Torsional levels of 1-phenyl-1,2,3-triazole

Let φ be the N–N–C–C dihedral angle of 1-phenyl-1,2,3-triazole (SMILES c1ccc(-n2ccnn2)cc1). In cm⁻¹, on 2π-periodic functions,

H = −F d²/dφ² + V, F = 0.522, V = 277 − 289 cos 2φ + 195 cos 4φ + 29 cos 6φ + 5 cos 8φ.

V was fitted to MP2/def2-TZVP energies along a relaxed scan (rms error 0.8 cm⁻¹), and F to the inverse reduced moment of inertia; the rounded numbers define H. Let E₀ < E₁ < … be the levels whose states are even in φ and have period π. Bound the ground level E₀ and the spacings above it, and find what they prove about the shape of 1-phenyl-1,2,3-triazole. All claims are about this model, not about experiment.

Bounds, including derived ones, the tabulated min U and any figure marked "at least" or "at most", are rounded outwards (lower ones down, upper ones up). Percentages come from the printed numbers.

Between 0° and 90°, V peaks at 0° (217.0) and 90° (737.0). The well at 32° has V = 0.623 and V″ = 3547.64, so its harmonic quantum is √(2·0.522·3547.64) = 60.858 and its harmonic ground level 31.052.

For any S(φ), Barta's inequality with exp S gives E₀ ≥ min U, where U = V − 0.522(S″ + S′²). A cosine series S makes U a polynomial in cos 2φ, whose minimum is checked by Sturm's theorem.

S = 6.49 cos 2φ − 3.59 cos 4φ gives U ≈ 179.21 − 178.15 cos 2φ + 208.99 cos 4φ − 68.30 cos 6φ + 58.82 cos 8φ, with the minima 24.50 at 30° and 24.52 at 51°.

S = 3.103 cos 2φ − 2.1 cos 4φ − 0.816 cos 6φ gives a U with the minima 28.55 at 27° and 28.55 at 38°.

S = 6.8234 cos 2φ − 4.6238 cos 4φ + 0.189 cos 6φ − 0.3232 cos 8φ gives a U with the minima 29.475 at 27°, 29.473 at 37° and 29.489 at 61°.

cosines in S | best min U found | distance to the upper bound 30.306208, relative to the zero-point energy 29.7 | time
1 | 0.6 | 100% | 80 ms
2 | 24.5 | 20% | 100 ms
3 | 28.5 | 6.1% | 100 ms
4 | 29.47 | 2.8% | 200 ms
6 | 30.12 | 0.63% | 300 ms
8 | 30.253 | 0.18% | 400 ms
12 | 30.2983 | 0.027% | 900 ms

Excited levels need another argument. Keep cos mφ for even m ≤ M. Within the omitted waves H ≥ 0.522m², and only the first 4 of them couple back, so a finite matrix bounds every level from below. That floor passes E₁ only from m ≈ √(87.94/0.522) = 13.0. The upper ends are Ritz values, and the results after this table use M = 42.

M | E₀ | E₁ | time
6 | [−64, 49] | [10, 177] | 4 ms
12 | [−3, 32] | [30, 108] | 6 ms
18 | [30.26, 30.37] | [77, 90] | 10 ms
24 | [30.3054, 30.3079] | [87.887, 87.982] | 9 ms
30 | [30.306200, 30.306226] | [87.94343, 87.94386] | 10 ms
36 | [30.306207, 30.306208] | [87.943624, 87.943626] | 10 ms
42 | [30.306207, 30.306208] | [87.943624, 87.943625] | 20 ms

In this table Barta's bound with 4 cosines is passed at M = 18. The lowest harmonic level, 31.052, is too high by at least 0.74.

With E₁ in [87.943624, 87.943625], the spacing E₁ − E₀ is 57.637 to 57.638. The same truncation works in the other sectors, where the bounds are subtracted before rounding. Among sin mφ with even m, the lowest level is 0.00016303 to 0.00016304 above E₀. Among cos mφ with odd m, the lowest level is at most 7×10⁻¹⁰ above E₀. Among sin mφ with odd m, the lowest level is 0.00016303 to 0.00016304 above E₀. E₀ is about 186.7 below the lowest peak, at 0°.

Gaps and ratios use the printed bounds unless stated. Intermediate decimals and uncertified values are each rounded from full precision, but the harmonic levels use the printed ones.